Critical couplings of the tail 1/r⁴ + 1/r⁸ outside a hard core in two dimensions, from Birman–Schwinger traces

In the continuum in two dimensions, H = −∇² − g v(r) (ħ = 1, mass ½), with v(r) = 1/r⁴ + 1/r⁸ outside a hard core at r = 1, where the wavefunction vanishes. Bound states with |m| = 1 appear at couplings g₁ < g₂ < …. Bound the first two from the sums Tₙ = Σⱼ gⱼ⁻ⁿ, then repeat for |m| = 2 and for |m| = 3.

Bounds are rounded outwards (lower ones down, upper ones up). Percentages come from the printed numbers.

At zero energy the decaying radial function is f/r, with f″ − f′/r = −g v f and f(∞) = 1. It fits the core when the Jost function D(g) = f(1) vanishes. In f = Σ(−g)ⁿfₙ, with f₀ = 1, the step from v fₙ to fₙ₊₁ turns r^(−p) into r^(2−p)/((p − 2)p). With D = Σ(−g)ⁿdₙ:

v f₀ = 1/r⁴ + 1/r⁸
f₁ = 1/(8r²) + 1/(48r⁶)
d₁ = 1/8 + 1/48 = 7/48 ≈ 0.1458333
v f₁ = 1/(8r⁶) + 7/(48r¹⁰) + 1/(48r¹⁴)
f₂ = 1/(192r⁴) + 7/(3840r⁸) + 1/(8064r¹²)
d₂ = 1/192 + 7/3840 + 1/8064 = 577/80640 ≈ 0.007155258
v f₂ = 1/(192r⁸) + 9/(1280r¹²) + 157/(80640r¹⁶) + 1/(8064r²⁰)
f₃ = 1/(9216r⁶) + 3/(51200r¹⁰) + 157/(18063360r¹⁴) + 1/(2903040r¹⁸)
d₃ = 1/9216 + 3/51200 + 157/18063360 + 1/2903040 = 143173/812851200 ≈ 0.0001761368
d₄ ≈ 2.605702×10⁻⁶, d₅ ≈ 2.572107×10⁻⁸, d₆ ≈ 1.814490×10⁻¹⁰

Decimals are shown rounded, and later steps use unrounded values. D is the determinant Π(1 − g/gⱼ) of a positive kernel, so T₁ = d₁, T₂ = d₁T₁ − 2d₂, and so on by Newton's identities:

T₂ = 49/2304 − 577/40320 = 187/26880 ≈ 0.006956845
T₃ = 187/184320 − 577/552960 + 143173/270950400 = 15037/30105600 ≈ 0.0004994752
T₄ ≈ 0.0000728401305 − 0.0000497780221 + 0.0000256866150 − 0.0000104228087 ≈ 0.00003832591
T₅ ≈ 2.989286×10⁻⁶, T₆ ≈ 2.342165×10⁻⁷

Positivity means Tₙ^(−1/n) < g₁ < Tₙ₋₁/Tₙ. By Bonferroni's inequalities, the first zero of D cut off at order n is a lower bound for odd n and an upper one for even n. A validated node count gives 12.73864 < g₁ < 12.73865, and brackets give each printed bound's relative error, from the middle of that interval.

n | Tₙ^(−1/n) | Tₙ₋₁/Tₙ | zero at order n
1 | 6.8 (47%) | none | 6.8 (47%)
2 | 11.98 (6.0%) | 21.0 (65%) | none
3 | 12.60 (1.1%) | 14.0 (9.9%) | 11.5 (9.7%)
4 | 12.709 (0.23%) | 13.04 (2.4%) | 13.04 (2.4%)
5 | 12.7317 (0.055%) | 12.822 (0.65%) | 12.715 (0.19%)
6 | 12.7369 (0.014%) | 12.763 (0.19%) | 12.7403 (0.013%)

Four traces also define a 2×2 Ritz problem, (T₁ − gT₂)(T₃ − gT₄) = (T₂ − gT₃)², or g² − 123.2757g + 1425.049 = 0. Its roots G₁ ≈ 12.9123 and G₂ ≈ 110.36 give g₁ ≤ 12.92, 1.7 times closer than T₃/T₄, and g₂ ≤ 110.4. Taking G₂⁻⁴ ≈ 6.74×10⁻⁹ out of T₄ raises that trace's bound from 12.70945 to g₁ ≥ 12.71001, which removes 1.9% of its error. Taking G₁⁻² ≈ 0.0059978 out of T₂ gives g₂ ≥ 32.2, which is 23% below the node count's g₂ ≈ 41.707.

For |m| = 2, the divisor is (p − 2)(p + 2):
v f₀ = 1/r⁴ + 1/r⁸
f₁ = 1/(12r²) + 1/(60r⁶)
d₁ = 1/12 + 1/60 = 1/10 = 0.1
v f₁ = 1/(12r⁶) + 1/(10r¹⁰) + 1/(60r¹⁴)
f₂ = 1/(384r⁴) + 1/(960r⁸) + 1/(11520r¹²)
d₂ = 1/384 + 1/960 + 1/11520 = 43/11520 ≈ 0.003732639
v f₂ = 1/(384r⁸) + 7/(1920r¹²) + 13/(11520r¹⁶) + 1/(11520r²⁰)
f₃ = 1/(23040r⁶) + 1/(38400r¹⁰) + 13/(2903040r¹⁴) + 1/(4561920r¹⁸)
d₃ = 1/23040 + 1/38400 + 13/2903040 + 1/4561920 = 1973/26611200 ≈ 0.00007414171
d₄ ≈ 9.192884×10⁻⁷
T₂ = 1/100 − 43/5760 = 73/28800 ≈ 0.002534722
T₃ = 73/288000 − 43/115200 + 1973/8870400 = 569/5544000 ≈ 0.0001026335
T₄ = 569/55440000 − 3139/331776000 + 1973/266112000 − 140909/38320128000 ≈ 4.539163×10⁻⁶
Then g² − 199.3741g + 3949.569 = 0, so 21.66 ≤ g₁ ≤ 22.31 and, from T₂, 43.6 ≤ g₂ ≤ 178.

For |m| = 3, the divisor is (p − 2)(p + 4):
v f₀ = 1/r⁴ + 1/r⁸
f₁ = 1/(16r²) + 1/(72r⁶)
d₁ = 1/16 + 1/72 = 11/144 ≈ 0.07638889
v f₁ = 1/(16r⁶) + 11/(144r¹⁰) + 1/(72r¹⁴)
f₂ = 1/(640r⁴) + 11/(16128r⁸) + 1/(15552r¹²)
d₂ = 1/640 + 11/16128 + 1/15552 = 5027/2177280 ≈ 0.002308844
v f₂ = 1/(640r⁸) + 181/(80640r¹²) + 325/(435456r¹⁶) + 1/(15552r²⁰)
f₃ = 1/(46080r⁶) + 181/(12902400r¹⁰) + 65/(24385536r¹⁴) + 1/(6718464r¹⁸)
d₃ = 1/46080 + 181/12902400 + 65/24385536 + 1/6718464 ≈ 0.00003854414
d₄ ≈ 4.122229×10⁻⁷
T₂ = 121/20736 − 5027/1088640 = 2651/2177280 ≈ 0.001217574
T₃ = 29161/313528320 − 55297/313528320 + 2537783/21946982400 ≈ 0.00003227154
T₄ ≈ 2.4651874×10⁻⁶ − 2.8111890×10⁻⁶ + 2.9443444×10⁻⁶ − 1.6488917×10⁻⁶ ≈ 9.494511×10⁻⁷
Then g² − 290.0688g + 8576.948 = 0, so 32.03 ≤ g₁ ≤ 33.5 and, from T₃, 56.7 ≤ g₂ ≤ 257.

In these two cases node counts give g₁ ≈ 21.771 and 32.287, and g₂ ≈ 59.304 and 78.667, so g₂/g₁ goes from 3.27 to 2.72 and 2.44. Bargmann's 1/T₁ now falls short of g₁ by 54% and 59%, and T₂^(−1/2) by 8.8% and 11%. These intervals don't order the second |m| = 1 level and the first |m| = 3 level, which the node count puts at g ≈ 41.707 and 32.287.